Size consistency of a 2-RDM bound: one C–H σ bond and one lone pair of methyl hypochlorite with its C–H4, C–H5 and C–H6 bonds stretched to 1.30 Å, far from a copy

A. Methyl hypochlorite (CH₃ClO, SMILES COCl), with its C–H4, C–H5 and C–H6 bonds stretched from 1.09 to 1.30 Å. We keep 4 electrons in 3 atom-centred combinations of RHF/6-31G* orbitals, and freeze the other 30. They are 1 = sp(C→H4), 2 = s(H4), 3 = p(O).

B is a copy of A, with orbitals 4, 5 and 6.

H = Σ h_pq E_pq + ½ Σ (pq|rs)(E_pq E_rs − δ_qr E_ps), where E_pq = a_p†a_q + b_p†b_q, and a and b annihilate up and down electrons. Our bounds are for this finite model, defined by these rounded integrals, with h_pq = h_qp, (pq|rs) = (qp|rs) = (rs|pq) and all others zero. All energies are in millihartree.
h11 = −1634, h22 = −1361, h33 = −1889, h44 = −1634, h55 = −1361, h66 = −1889, h12 = −306, h13 = 77, h23 = −9, h45 = −306, h46 = 77, h56 = −9
(11|11) = 770, (11|22) = 445, (11|33) = 328, (22|22) = 763, (22|33) = 230, (33|33) = 787, (44|44) = 770, (44|55) = 445, (44|66) = 328, (55|55) = 763, (55|66) = 230, (66|66) = 787
(12|12) = 12, (13|13) = 3, (45|45) = 12, (46|46) = 3
(11|12) = 3, (11|13) = 11, (11|23) = −1, (22|12) = 14, (22|13) = 5, (22|23) = −6, (33|12) = −7, (33|13) = 2, (33|23) = −4, (44|45) = 3, (44|46) = 11, (44|56) = −1, (55|45) = 14, (55|46) = 5, (55|56) = −6, (66|45) = −7, (66|46) = 2, (66|56) = −4
(12|13) = 1, (45|46) = 1

A and B are so far apart that they don't interact, but we treat them as one system, with one electron removed, so N = 7. Does the error of a lower bound add over the two, and how cheaply can we bound the energy E of the lowest doublet to within 0.7, using no density matrix that covers a whole molecule? The variational 2-RDM (two-electron reduced density matrix) lower bound, or bootstrap, is a semidefinite program. Its unknowns are the one- and two-body moments (expectation values), and it minimizes ⟨H⟩ under conditions that the true state meets. The moments that it finds, the minimizer, need not be those of any state. They can be taken real, and averaged over spin rotations, the changes of orbitals' signs that leave H unchanged and a common phase of A's orbitals. For an open shell, averaging over rotations makes the program smaller but the bound weaker. We start with the sum rules ⟨N⟩ = 7, ⟨E_pq N⟩ = 7⟨E_pq⟩ and ⟨S²⟩ = ¾, and with ⟨O†O⟩ ≥ 0 for every O that removes two electrons (the P condition), adds two (Q) or moves one (G). At each step we try further conditions, going on to larger ones, up to a limit, if none gains much. We shortlist them by their results, and from that list keep the cheapest that meets the target, or else the cheapest that gains at least nine tenths as much as the best.

For orbital 1, say, α1 = a1†a1, β1 = b1†b1, α1′ = 1 − α1, n1 = E11, m1 = 2 − n1, q1 = n1 − 1, S1 is its spin, and s1 projects on single occupation. A configuration lists the number of electrons in each orbital. The upper bound comes from a trial state, here an equal mixture of the two degenerate lowest doublet eigenvectors, at −9308.35. Its main configurations, with their weights rounded down, are 112111 14.4%, 111112 14.4%, 112201 7.5%, 201112 7.5%, 202111 5.2%, 111202 5.2%. Numbers are computed in floating point unless they are called proved. Proved bounds are rounded outwards. Unproved energies and gains can be off by 1 in their last digit, as we round them so that they add up. Working uses the printed numbers, an expectation value given without working uses the unrounded moments, and a 0 may be a small number rounded.

The best way to share the electrons is A with 3 electrons and spin ½, at −4389.063, and B with 4 electrons and spin 0, at −4919.283, or the reverse. On each alone, P, Q and G leave gaps of 0.93 and 0.00, which add up to 0.93. H has no terms that link A and B, so equally good minimizers can differ in the moments that do, and a difference or violation there may cost no energy.

Step 1. P, Q and G give −9335.83, which leaves a gap of 27.48. We show a few of the moments, rounded, in units of 10⁻³. We mostly pick ones that differ a lot from the trial state's, or that a test below depends on.
moment | meaning | trial state | minimizer
s2 | s(H4) of A singly occupied | 593 | 637
s5 | s(H4) of B singly occupied | 593 | 637
q1q3 | excess electrons in sp(C→H4) of A times excess electrons in p(O) of A | −9 | −48
q2q3 | excess electrons in s(H4) of A times excess electrons in p(O) of A | −90 | −128
q4q6 | excess electrons in sp(C→H4) of B times excess electrons in p(O) of B | −9 | −48
q5q6 | excess electrons in s(H4) of B times excess electrons in p(O) of B | −90 | −128
E31 | an electron from sp(C→H4) of A to p(O) of A | −258 | −271
Against the trial state, the minimizer changes the terms of H that move no electrons by −65.9. Among the others, it saves most on moving an electron from sp(C→H4) of A to p(O) of A (−2.5), then an electron from sp(C→H4) of B to p(O) of B (−2.5).

From the trial state to the minimizer, A's mean number of electrons goes 3.5000 → 3.5000, its variance 0.2500 → 0.1288 and its squared spin 0.3750 → 0.3756. A's energy changes by −13.74, and B's by −13.74.

At each step we separately build a bound on each molecule's own energy, and may reserve a numbered test for one of them, even if other kinds of test promise more. To find the other numbered tests, we scan thousands of simple inequalities at the minimizer, and pick a few that it breaks, favouring short ones with a large estimated gain. For contrast, we sometimes add one that it meets.

(1) An odd number of electrons in sp(C→H4) of B and s(H4) of B leaves a net spin. With Y = q4 + q5 + 2 q6 − 1 and T = S4 + S5, Y + 2Tz is odd, so its square is at least 1, and averaging over rotations gives 3Y² + 4T² ≥ 3.
⟨Y²⟩ = ⟨7 − 2 q4 − 2 q5 − 4 q6 − s4 − s5 − 4 s6 + 2 q4q5 + 4 q4q6 + 4 q5q6⟩ = 7000 − 2(66) − 2(−169) − 4(602) − 639 − 637 − 4(397) + 2(−299) + 4(−48) + 4(−128) = 632
⟨T²⟩ = ⟨¾ s4 + ¾ s5 + 2 S4·S5⟩ = ¾(639) + ¾(637) + 2(−420) = 117
⟨3Y² + 4T² − 3⟩ = 3(632) + 4(117) − 3000 = −636, which is impossible. The trial state gives 44.

(2) X = q1 + q2 + q3, the electrons in molecule A less 3, takes integer values, so X² ≥ X.
⟨X⟩ = ⟨q1 + q2 + q3⟩ = 66 + (−169) + 602 = 499
⟨X²⟩ = ⟨3 − s1 − s2 − s3 + 2 q1q2 + 2 q1q3 + 2 q2q3⟩ = 3000 − 639 − 637 − 397 + 2(−299) + 2(−48) + 2(−128) = 377
⟨½X(X − 1)⟩ = ½(377) − ½(499) = −61, which is impossible. The trial state gives 0.

(3) Let F be the part of H on molecule A.
Diagonalizing it for each number of electrons and spin that can occur there, and rounding down to eighths, shows that F is at least: (0, 0) 0, (1, ½) −1929.125, (2, 0) −3465.125, (2, 1) −3438.375, (3, ½) −4389.125, (3, 3/2) −3896, (4, 0) −4919.375, (4, 1) −4462.375, (5, ½) −4481.625, (6, 0) −3466.
With X = n1 + n2 + n3 − 3, it follows that F ≥ L = −4389.375 − 530 X. This is a subsystem constraint.
As plain numbers, the minimizer has ⟨F⟩ = −4667.91 and ⟨X⟩ = 0.5, so ⟨F − L⟩ = −4667.91 + 4389.375 + 530(0.5) = −13.535, which is impossible. The trial state gives 0.2.

Erdahl's T1 condition is ⟨O†O + OO†⟩ ≥ 0 for any sum O of products of three annihilators. The three-body terms cancel. T2 is like T1, but for products of a creator followed by two annihilators. Braces limit O to some orbitals. Three sets in braces give the orbitals for each of O's three factors. Doublet or quartet limits O to that spin. The Brillouin conditions are ⟨[H, E_pq]⟩ = 0, which holds in any eigenstate.
A condition's cost is its number of Lagrange multipliers: one for an equation or inequality, and r(r + 1)/2 for each spin block with r rows, which makes 2034 for P, Q and G. Its least eigenvalue is that of its matrix at the current minimizer, in the moments' units, with a row for each distinct product of operators. Its gain is the rise in the bound when we add it and solve again.
We usually include T1 or T2 on one whole molecule, drawn at random. To search for good orbitals for another condition, we estimate the gains of many choices, solve with up to three of the most promising, and list the best. Other candidates may just take the orbitals of a numbered test. In all we solve with 13 conditions, and list 9.
condition | cost | least eigenvalue | gain
(2) alone | 1 | – | 21.79
(3) alone | 1 | – | 12.12
(1) alone | 1 | – | 10.91
Brillouin conditions | 15 | – | 0.00
T1 on {4,5,6} | 37 | −19 | 22.29
(1) for every choice of orbitals | 60 | – | 13.89
quartet T1 | 210 | −15 | 14.20
quartet T2 on {1,2,3,6} | 300 | −5.1 | 0.25
T2 on {4,5,6}†{2,3}{1,2,3} | 345 | −11 | 2.63
Nothing comes from the Brillouin conditions, since P, Q and G are the same in any orbitals, so that no rotation of the minimizer can lower its energy. We keep (2) alone, and the gap falls to 5.69.

Step 2. The unit is now 10⁻⁴.
moment | meaning | trial state | minimizer
s1 | sp(C→H4) of A singly occupied | 5980 | 6099
S1·S3 | spin correlation of sp(C→H4) of A and p(O) of A | −284 | −522
S2·S6 | spin correlation of s(H4) of A and p(O) of B | 0 | 43
S4·S6 | spin correlation of sp(C→H4) of B and p(O) of B | −284 | −522
E31 | an electron from sp(C→H4) of A to p(O) of A | −2578 | −2754

A's mean number of electrons goes 3.5000 → 3.5000, its variance 0.2500 → 0.2500 and its squared spin 0.3750 → 0.3537. A's energy changes by −2.847, and B's by −2.847.

(4) An odd number of electrons in molecule A leaves a net spin. With Y = q1 + q2 + q3 and T = S1 + S2 + S3, Y + 2Tz is odd, so 3Y² + 4T² ≥ 3.
⟨Y²⟩ = ⟨3 − s1 − s2 − s3 + 2 q1q2 + 2 q1q3 + 2 q2q3⟩ = 30000 − 6099 − 6022 − 4055 + 2(−3369) + 2(−169) + 2(−874) = 5000
⟨T²⟩ = ⟨¾ s1 + ¾ s2 + ¾ s3 + 2 S1·S2 + 2 S1·S3 + 2 S2·S3⟩ = ¾(6099) + ¾(6022) + ¾(4055) + 2(−4014) + 2(−522) + 2(239) = 3538
⟨3Y² + 4T² − 3⟩ = 3(5000) + 4(3538) − 30000 = −848, which is impossible. The trial state gives 0.

(5) Let T = S4 + S5 + S6, the spin of molecule B, and R = S − T. They must couple to spin ½, so T·S = ½(S² + T² − R²) is 0 if T² = 0, and otherwise has these ranges: T² = ¾, −¼ to ¾; T² = 2, −½ to 1; T² = 15/4, −¾ to 5/4. So T² − T·S ≥ 0.
⟨T·R⟩ = ⟨S1·S4 + S2·S4 + S3·S4 + S1·S5 + S2·S5 + S3·S5 + S1·S6 + S2·S6 + S3·S6⟩ = 13 + 18 + 27 + 18 + 23 + 43 + 27 + 43 + (−1) = 211
With T·S = T² + T·R, ⟨T² − T·S⟩ = ⟨−T·R⟩ = −211, which is impossible. The trial state gives 0.

(6) This tests the amplitude for moving two electrons from sp(C→H4) of A to s(H4) of A and p(O) of A with the T1 operators u = a1b1a2, v = a1a2b2 and w = a2b2a3, writing (u,v) for ⟨u†v + vu†⟩.
(u,u) = ⟨α1β1α2 + α1′β1′α2′⟩ = ⟨½ − ½ s1 + ½ q1q2⟩ = 5000 − ½(6099) + ½(−3369) = 266
(v,v) = ⟨α1α2β2 + α1′α2′β2′⟩ = ⟨½ − ½ s2 + ½ q1q2⟩ = 5000 − ½(6022) + ½(−3369) = 304.5
(w,w) = ⟨α2β2α3 + α2′β2′α3′⟩ = ⟨½ − ½ s2 + ½ q2q3⟩ = 5000 − ½(6022) + ½(−874) = 1552
(u,v) = ⟨b2†b1 − b2†b1α1 − b2†b1α2⟩ = ⟨−½ E21n2 + ½ E21m1⟩ = −½(3467) + ½(3954) = 243.5
(u,w) = ⟨−a3†b2†b1a1⟩ = ⟨−½ E21E31⟩ = −½(−1186) = 593
(v,w) = ⟨−a3†a1 + a3†a1α2 + a3†a1β2⟩ = ⟨½ E31q2⟩ = ½(591) = 295.5
For O = 7u − 3v − 2w, (O,O) = 49(266) + 9(304.5) + 4(1552) − 42(243.5) − 28(593) + 12(295.5) = −1302.5, which is impossible. The trial state gives 156.

We can ask that a few orbitals have a positive reduced density matrix, with only the electron numbers and spins that the other orbitals can complete. Its higher moments are new unknowns, shared with any other condition on those orbitals. A density matrix has a row for each allowed state. Higher moments are chosen to make the least eigenvalue as large as possible, even where kept conditions share them.
We solve with 14 conditions, and list 10.
condition | cost | least eigenvalue | gain
(4) alone | 1 | – | 0.22
(5) alone | 1 | – | 0.53
(6) alone | 1 | – | 0.46
(4) for every choice of orbitals | 20 | – | 0.53
T1 on {4,5,6} | 37 | −36 | 1.44
T1 on {1,2,3} | 37 | −36 | 1.44
quartet T2 on {1,2,3} | 45 | −54 | 0.80
quartet T1 | 210 | −35 | 0.93
density matrices of {1,2,4}, {1,2,5} and {1,2,6} | 312 | −0.92 | 0.16
T2 on {4,5,6} | 423 | −54 | 1.34
We keep T1 on {4,5,6}, and the gap falls to 4.25.

Step 3.
moment | meaning | trial state | minimizer
q6 | excess electrons in p(O) of B | 5834 | 7651
s6 | p(O) of B singly occupied | 4135 | 2338
E54 | an electron from sp(C→H4) of B to s(H4) of B | 9038 | 9239
E21n2 | an electron from sp(C→H4) of A to s(H4) of A, times electrons in s(H4) of A | 3543 | 3093
E32m2 | an electron from s(H4) of A to p(O) of A, times holes in s(H4) of A | −105 | −376

A's mean number of electrons goes 3.5000 → 3.2724, its variance 0.2500 → 0.1982 and its squared spin 0.3750 → 0.5144. A's energy changes by +117.03, and B's by −121.28.

(7) This tests the amplitude for moving an electron from sp(C→H4) of A to s(H4) of A with the T1 operators u = a1a2b2, v = a1b1a2 and w = a1b2a3.
(u,u) = ⟨α1α2β2 + α1′α2′β2′⟩ = ⟨½ − ½ s2 + ½ q1q2⟩ = 417
(v,v) = ⟨α1β1α2 + α1′β1′α2′⟩ = ⟨½ − ½ s1 + ½ q1q2⟩ = 348
(w,w) = ⟨α1β2α3 + α1′β2′α3′⟩ = ⟨¼ + ¼ q1q2 + ¼ q1q3 + ¼ q2q3 − ⅓ S1·S2 + ⅓ S1·S3 − ⅓ S2·S3⟩ = 2232
(u,v) = ⟨b2†b1 − b2†b1α1 − b2†b1α2⟩ = ⟨−½ E21n2 + ½ E21m1⟩ = 368
(u,w) = ⟨a3†a2 − a3†a2α1 − a3†a2β2⟩ = ⟨−⅙ E32 + ½ E32m2 − ⅙ E32q1 + ⅙ E12E31⟩ = −661
(v,w) = ⟨a3†b2†b1a2⟩ = ⟨⅙ E31 + ⅙ E31q2 + ⅓ E21E32⟩ = −235
For O = 5u − 4v + w, (O,O) = 25(417) + 16(348) + 2232 − 40(368) + 10(−661) − 8(−235) = −1225, which is impossible. The trial state gives 128.

(8) An orbital that is empty or doubly occupied acts as a spin ½ (Anderson's pseudospin), which adding a pair flips. W = ¼[(n3 − 1)(n6 − 1) + (E36² + E63²)] is a product of the pseudospins of p(O) of A and p(O) of B. It is ¼ or −¾ if neither is singly occupied, and otherwise 0. So W ≤ ¼(1 − s3).
⟨¼(1 − s3) − W⟩ = ⟨¼ − ¼ s3 − ¼ q3q6 − ½ E63²⟩ = 2500 − ¼(5840) − ¼(1985) − ½(0) ≈ 544, so it holds. The trial state gives 1002.

(9) Let F be the part of H on molecule B.
Diagonalizing it for each number of electrons and spin that can occur there shows that F is at least: (0, 0) 0, (1, ½) −1929.125, (2, 0) −3465.125, (2, 1) −3438.375, (3, ½) −4389.125, (3, 3/2) −3896, (4, 0) −4919.375, (4, 1) −4462.375, (5, ½) −4481.625, (6, 0) −3466.
With X = n4 + n5 + n6 − 4 and T = S4 + S5 + S6, it follows that F ≥ L = −4919.375 − 238 X + 169 X² + 164 T².
As plain numbers, the minimizer has ⟨F⟩ = −4775.45, ⟨X⟩ = −0.2724, ⟨X²⟩ = 0.2724 and ⟨T²⟩ = 0.2043, so ⟨F − L⟩ = −4775.45 + 4919.375 + 238(−0.2724) − 169(0.2724) − 164(0.2043) ≈ −0.45, which is impossible. The trial state gives 0.2. Mixing in 0.45/0.65 ≈ 69% of the trial state would repair it, so alone it can close at most that much of the gap.

We solve with 10 conditions, and list 8.
condition | cost | least eigenvalue | gain
(9) alone | 1 | – | 0.35
(7) with any coefficients | 6 | −29 | 0.68
T1 on {2}{1,2}{1,3} | 16 | −52 | 0.91
quartet T2 on {1,2,3} | 45 | −73 | 0.96
quartet T1 | 210 | −52 | 0.35
density matrices of {1,2,4}, {1,2,5} and {1,2,6} | 312 | −1.2 | 0.28
T2 on {1,2,3}†{1,2}{1,2,3} | 345 | −73 | 1.31
T2 on {1,2,3} | 423 | −73 | 2.02
The last addition has raised the gain of the density matrices of {1,2,4}, {1,2,5} and {1,2,6} from 0.16 to 0.28. We keep T2 on {1,2,3}, and the gap falls to 2.23.

Step 4.
moment | meaning | trial state | minimizer
q6 | excess electrons in p(O) of B | 5834 | 6160
s1 | sp(C→H4) of A singly occupied | 5980 | 6018
S1·S3 | spin correlation of sp(C→H4) of A and p(O) of A | −284 | −388
E31 | an electron from sp(C→H4) of A to p(O) of A | −2578 | −2700
E21n2 | an electron from sp(C→H4) of A to s(H4) of A, times electrons in s(H4) of A | 3543 | 3439
Against the trial state, the minimizer changes the terms of H that move no electrons by −6.49. Among the others, it saves most on moving an electron from sp(C→H4) of A to p(O) of A (−2.10).

A's mean number of electrons goes 3.5000 → 3.4627, its variance 0.2500 → 0.2486 and its squared spin 0.3750 → 0.3997. A's energy changes by +18.40, and B's by −20.63.

(10) This tests the amplitude for moving an electron from sp(C→H4) of A to s(H4) of A with the T1 operators u = a1b1a2, v = a1a2b2 and w = a1b1a3.
(u,u) = ⟨α1β1α2 + α1′β1′α2′⟩ = ⟨½ − ½ s1 + ½ q1q2⟩ = 266
(v,v) = ⟨α1α2β2 + α1′α2′β2′⟩ = ⟨½ − ½ s2 + ½ q1q2⟩ = 297
(w,w) = ⟨α1β1α3 + α1′β1′α3′⟩ = ⟨½ − ½ s1 + ½ q1q3⟩ = 1871
(u,v) = ⟨b2†b1 − b2†b1α1 − b2†b1α2⟩ = ⟨−½ E21n2 + ½ E21m1⟩ = 250
(u,w) = ⟨−a3†a2 + a3†a2α1 + a3†a2β1⟩ = ⟨½ E32q1⟩ = 455
(v,w) = ⟨−a3†b1†b2a2⟩ = ⟨−½ E12E32⟩ = 54
For O = 4u − 3v − w, (O,O) = 16(266) + 9(297) + 1871 − 24(250) − 8(455) + 6(54) = −516, which is impossible. The trial state gives 181. So alone it can close at most 516/697 ≈ 74% of the gap.

We solve with 14 conditions, and list 8.
condition | cost | least eigenvalue | gain
(10) alone | 1 | – | 0.41
T1 on {1}{1,2}{2,3} | 16 | −25 | 0.63
T1 on {1,2}{1,2}{2,3} | 22 | −31 | 0.70
quartet T1 on {1,2,3,5,6} | 55 | −5.5 | 0.06
T2 on {4,5,6}†{6}{4,5} | 99 | −2.0 | 0.03
quartet T2 on {2,4,5,6} | 300 | −3.3 | 0.09
density matrices of {1,2,4}, {1,2,5} and {1,2,6} | 312 | −0.71 | 0.16
T2 on {1,2,3}†{1,2}{1,2,3} | 345 | 0 | 0.00
The last addition has cut the gain of T2 on {1,2,3}†{1,2}{1,2,3} from 1.31 to 0.00. We keep T1 on {1}{1,2}{2,3}, and the gap falls to 1.60.

Step 5.
moment | meaning | trial state | minimizer
q3 | excess electrons in p(O) of A | 5834 | 6363
s1 | sp(C→H4) of A singly occupied | 5980 | 6018
s3 | p(O) of A singly occupied | 4135 | 3620
E21 | an electron from sp(C→H4) of A to s(H4) of A | 9038 | 9090
E31q2 | an electron from sp(C→H4) of A to p(O) of A, times excess electrons in s(H4) of A | 514 | 356

A's mean number of electrons goes 3.5000 → 3.5677, its variance 0.2500 → 0.2454 and its squared spin 0.3750 → 0.3242. A's energy changes by −36.54, and B's by +34.94.

(11) This tests the amplitude for moving two electrons from sp(C→H4) of A to s(H4) of A and p(O) of A with the T1 operators u = a1b1a2, v = a1a2b2 and w = a2b2a3.
(u,u) = ⟨α1β1α2 + α1′β1′α2′⟩ = ⟨½ − ½ s1 + ½ q1q2⟩ = 233
(v,v) = ⟨α1α2β2 + α1′α2′β2′⟩ = ⟨½ − ½ s2 + ½ q1q2⟩ = 248
(w,w) = ⟨α2β2α3 + α2′β2′α3′⟩ = ⟨½ − ½ s2 + ½ q2q3⟩ = 1595
(u,v) = ⟨b2†b1 − b2†b1α1 − b2†b1α2⟩ = ⟨−½ E21n2 + ½ E21m1⟩ = 170
(u,w) = ⟨−a3†b2†b1a1⟩ = ⟨−½ E21E31⟩ = 541
(v,w) = ⟨−a3†a1 + a3†a1α2 + a3†a1β2⟩ = ⟨½ E31q2⟩ = 178
For O = 14u − 7v − 4w, (O,O) = 196(233) + 49(248) + 16(1595) − 196(170) − 112(541) + 56(178) = −604, which is impossible. The trial state gives 538.

(12) Let F be the part of H on molecule A.
Diagonalizing it for each number of electrons and spin that can occur there shows that F is at least: (0, 0) 0, (1, ½) −1929.125, (2, 0) −3465.125, (2, 1) −3438.375, (3, ½) −4389.125, (3, 3/2) −3896, (4, 0) −4919.375, (4, 1) −4462.375, (5, ½) −4481.625, (6, 0) −3466.
With X = n1 + n2 + n3 − 4 and T = S1 + S2 + S3, it follows that F ≥ L = −4919.375 − 238 X + 169 X² + 164 T².
As plain numbers, the minimizer has ⟨F⟩ = −4690.72, ⟨X⟩ = −0.4323, ⟨X²⟩ = 0.4323 and ⟨T²⟩ = 0.3242, so ⟨F − L⟩ = −4690.72 + 4919.375 + 238(−0.4323) − 169(0.4323) − 164(0.3242) ≈ −0.46, which is impossible. The trial state gives 0.2. So alone it can close at most 0.46/0.66 ≈ 70% of the gap.

T2′ extends T2 by letting each of its two squares add its own single annihilators, on any of the same orbitals, to O.
We solve with 28 conditions, and list 12. From a long list like this one we also drop some at random, but never the best of all.
condition | cost | least eigenvalue | gain
(12) alone | 1 | – | 0.43
T1 on {2}{1,2}{1,3} | 16 | −3.2 | 0.05
T1 on {1,2}{1,2}{2,3} | 22 | −5.4 | 0.07
T1 on {1,2,3} | 37 | −7.5 | 0.13
quartet T1 on {1,2,3,4,6} | 55 | −8.5 | 0.00
quartet T1 | 210 | −9.4 | 0.00
quartet T2 on {1,4,5,6} | 300 | −3.8 | 0.09
T2 on {4,5,6} | 423 | −12 | 0.40
T1 on {1,2,3,5,6} | 875 | −7.5 | 0.13
quartet T2 on {4,5,6}†{1,3,4,5,6}{2,3,4,5,6} | 1035 | −3.8 | 0.09
quartet T2 on {2,3,4,5,6} | 1275 | −3.8 | 0.09
T2′ on {1,3,4,5,6} | 10455 | −17 | 0.76
We keep T2′ on {1,3,4,5,6}, and the gap falls to 0.84.

Step 6.
moment | meaning | trial state | minimizer
q6 | excess electrons in p(O) of B | 5834 | 6225
s3 | p(O) of A singly occupied | 4135 | 4527
s6 | p(O) of B singly occupied | 4135 | 3747
E31 | an electron from sp(C→H4) of A to p(O) of A | −2578 | −2706
E54 | an electron from sp(C→H4) of B to s(H4) of B | 9038 | 9074

A's mean number of electrons goes 3.5000 → 3.4520, its variance 0.2500 → 0.2477 and its squared spin 0.3750 → 0.4110. A's energy changes by +24.78, and B's by −25.62.

condition | cost | least eigenvalue | gain
(12) alone | 1 | – | 0.46
Brillouin conditions | 15 | – | 0.00
quartet T1 | 210 | −7.2 | 0.00
density matrices of {1,2,4,5} and {1,2,4,6} | 1692 | −0.25 | 0.05
quartet T2 | 4095 | −14 | 0.00
We keep (12) alone, and the gap falls to 0.38.

In place of our additions, the density matrices of {1,2,3} and {4,5,6} would treat each molecule exactly, cost 208 and leave 0.00. Since H conserves A's number of electrons, we could also fix it with further sum rules, and take the least of the bounds for all possible numbers. For those nearest the trial state's, P, Q and G alone then give −7946.57 for 2, −9309.32 for 3, −9309.32 for 4 and −7946.57 for 5.

Our six additions cost 10933, and meet the target. Leaving out each addition in turn would lose 0.47, 0.17, 0.00, 1.09, 0.79 and 0.46. So T2 on {1,2,3}, the costliest that the target can spare, could now be dropped, which would save 423 and leave a gap of 0.38. For comparison, P, Q and G would leave 1.87 with all of T1 at a cost of 2695, or 19.74 with all of T2′ at a cost of 30201.

For the member of the multiplet with Sz = S, which S₊ annihilates, instead of the average over rotations, P, Q and G alone would cost 5772 and leave an energy gap of 15.66.

For the conditions that we kept, the Lagrange multipliers write H as a constant plus terms with nonnegative expectation values (a sum-of-squares certificate, too long to print). Rounding them and the trial state, checking in exact arithmetic and rounding the result outwards proves −9308.73 ≤ E ≤ −9308.34.
Evaluating the certificate in the trial state shows where the remaining gap is, rounded so as to add up: 0.01 in P, 0.01 in Q, 0.01 in G, 0.15 in T2′ on {1,3,4,5,6} and 0.20 in (12). The other conditions have under 0.01 each.